Building a superpotential for the Buckingham polarization potential, one function at a time

In the continuum in three dimensions, H = −∇² + V(r) (ħ = 1, mass ½), with V(r) = −300/(1 + r²)². Bound the lowest level E with ℓ = 0 and with ℓ = 1 by factorizing H. Errors are relative to the binding energy.

Bounds are rounded outwards (lower ones down, upper ones up). Errors come from the printed numbers, unless stated otherwise; those marked "under" are worst cases, rounded up.

For ℓ = 0 and any φ(r), let A = d/dr − 1/r + φ. On reduced radial functions H = A†A + L, where L = V + φ′ + 2φ/r − φ², so E ≥ inf L (Barta), as A†A ≥ 0. If the solution of Au = 0 has a finite norm and energy, it gives the upper bound ⟨L⟩. Maximizing inf L is a convex problem. Of 27 candidate terms, each step adds the one that does best and can be rounded and proved in interval arithmetic, with near ties going to the shorter formula. A few of the others, picked by rank, are compared with it, using unrounded and uncertified optima. The tables give each step's bounds, L at a few radii, and the time to round and prove the lower bound. Errors are measured from the middle of the node count's interval.

1. Alone, r/(1 + r²) leaves an error of 0.29%. Using r e^(−r²) instead would make it 1.3 times as large, and using r/√(0.25 + r²) instead would make it 3.7 times as large. With φ = 22.8r/(1 + r²), L = 68.4/(1 + r²) − 300/(1 + r²)² − 565.44r²/(1 + r²)² ≥ −232.68, tightest at r ≈ 0.26. Here u = r (1 + r²)^(−11.4).
2. Adding r/√(1 + r²) removes 99% of the error. That gain would be 88% as large with r e^(−4r²), under 1% with 1/√r and under 1% with a constant. With φ = 11.8r/(1 + r²) + 10.8586r/√(1 + r²), L = 32.5758/√(1 + r²) + 35.4/(1 + r²) − 117.90919396r²/(1 + r²) − 267.12156r²/(1 + r²)^(3/2) − 300/(1 + r²)² − 162.84r²/(1 + r²)² ≥ −232.0244, tightest at r ≈ 0 and 0.36. Here u = r (1 + r²)^(−5.9) exp(−10.8586√(1 + r²)).
3. Adding r e^(−r²) removes 99.6% of the error. That gain would be 85% as large with r/√(0.25 + r²), 35% with e^(−r) and 21% with 1/r. With φ = 13.237r/(1 + r²) + 10.7408r/√(1 + r²) − 1.31632r e^(−r²), φ′ = −13.237(1 + r)(r − 1)/(1 + r²)² + 10.7408/(1 + r²)^(3/2) + 1.31632(2r² − 1)e^(−r²) and L ≥ −232.01556, tightest at r = 0.

A validated node count gives −232.015525 < E < −232.015524.
step | lower | error | upper | error | L(0.04) | L(0.14) | L(0.24) | L(0.36) | L(0.6) | time
1 | −232.68 | 0.29% | −231.991 | 0.011% | −231.65 | −232.15 | −232.66 | −231.99 | −222.0 | 20 ms
2 | −232.0244 | 0.0038% | −232.0155146 | 4.3×10⁻⁶% | −232.0235 | −232.0183 | −232.0177 | −232.0243 | −231.772 | 80 ms
3 | −232.01556 | 0.000015% | −232.0155241 | under 4×10⁻⁷% | −232.015557 | −232.015543 | −232.015551 | −232.015514 | −232.014861 | 0.2 s

For ℓ = 1, L = V + φ′ + 4φ/r − φ².

1. Alone, r/(1 + r²) leaves an error of 0.52%. Using r e^(−r²) instead would make it 1.5 times as large, and using r/√(0.25 + r²) instead would make it 3.2 times as large. With φ = 22.3r/(1 + r²), L = 111.5/(1 + r²) − 300/(1 + r²)² − 541.89r²/(1 + r²)² ≥ −191.45, tightest at r ≈ 0.35. Here u = r² (1 + r²)^(−11.15).
2. Adding r/√(1 + r²) removes 98% of the error. That gain would be 82% as large with r e^(−4r²). With φ = 12.2r/(1 + r²) + 9.706r/√(1 + r²), L = 48.53/√(1 + r²) + 61/(1 + r²) − 94.206436r²/(1 + r²) − 246.5324r²/(1 + r²)^(3/2) − 300/(1 + r²)² − 173.24r²/(1 + r²)² ≥ −190.471, tightest at r ≈ 0 and 0.42. Here u = r² (1 + r²)^(−6.1) exp(−9.706√(1 + r²)).
3. Adding r e^(−r²) removes 99% of the error. That gain would be 86% as large with r/√(0.25 + r²). With φ = 13.586r/(1 + r²) + 9.5448r/√(1 + r²) − 1.22103r e^(−r²), φ′ = −13.586(1 + r)(r − 1)/(1 + r²)² + 9.5448/(1 + r²)^(3/2) + 1.22103(2r² − 1)e^(−r²) and L ≥ −190.45121, tightest at r ≈ 0.29 and 0.52.

A validated node count gives −190.451081 < E < −190.451080.
step | lower | error | upper | error | L(0.1) | L(0.22) | L(0.33) | L(0.46) | L(0.7) | time
1 | −191.45 | 0.52% | −190.411 | 0.021% | −189.00 | −190.45 | −191.41 | −190.45 | −179.9 | 20 ms
2 | −190.471 | 0.010% | −190.451046 | 0.000018% | −190.463 | −190.453 | −190.460 | −190.467 | −190.067 | 60 ms
3 | −190.45121 | 0.000068% | −190.4510807 | under 4×10⁻⁷% | −190.45115 | −190.45119 | −190.45119 | −190.45116 | −190.44596 | 0.2 s

These factorizations alone put the excitation energy between 41.56431 and 41.56448.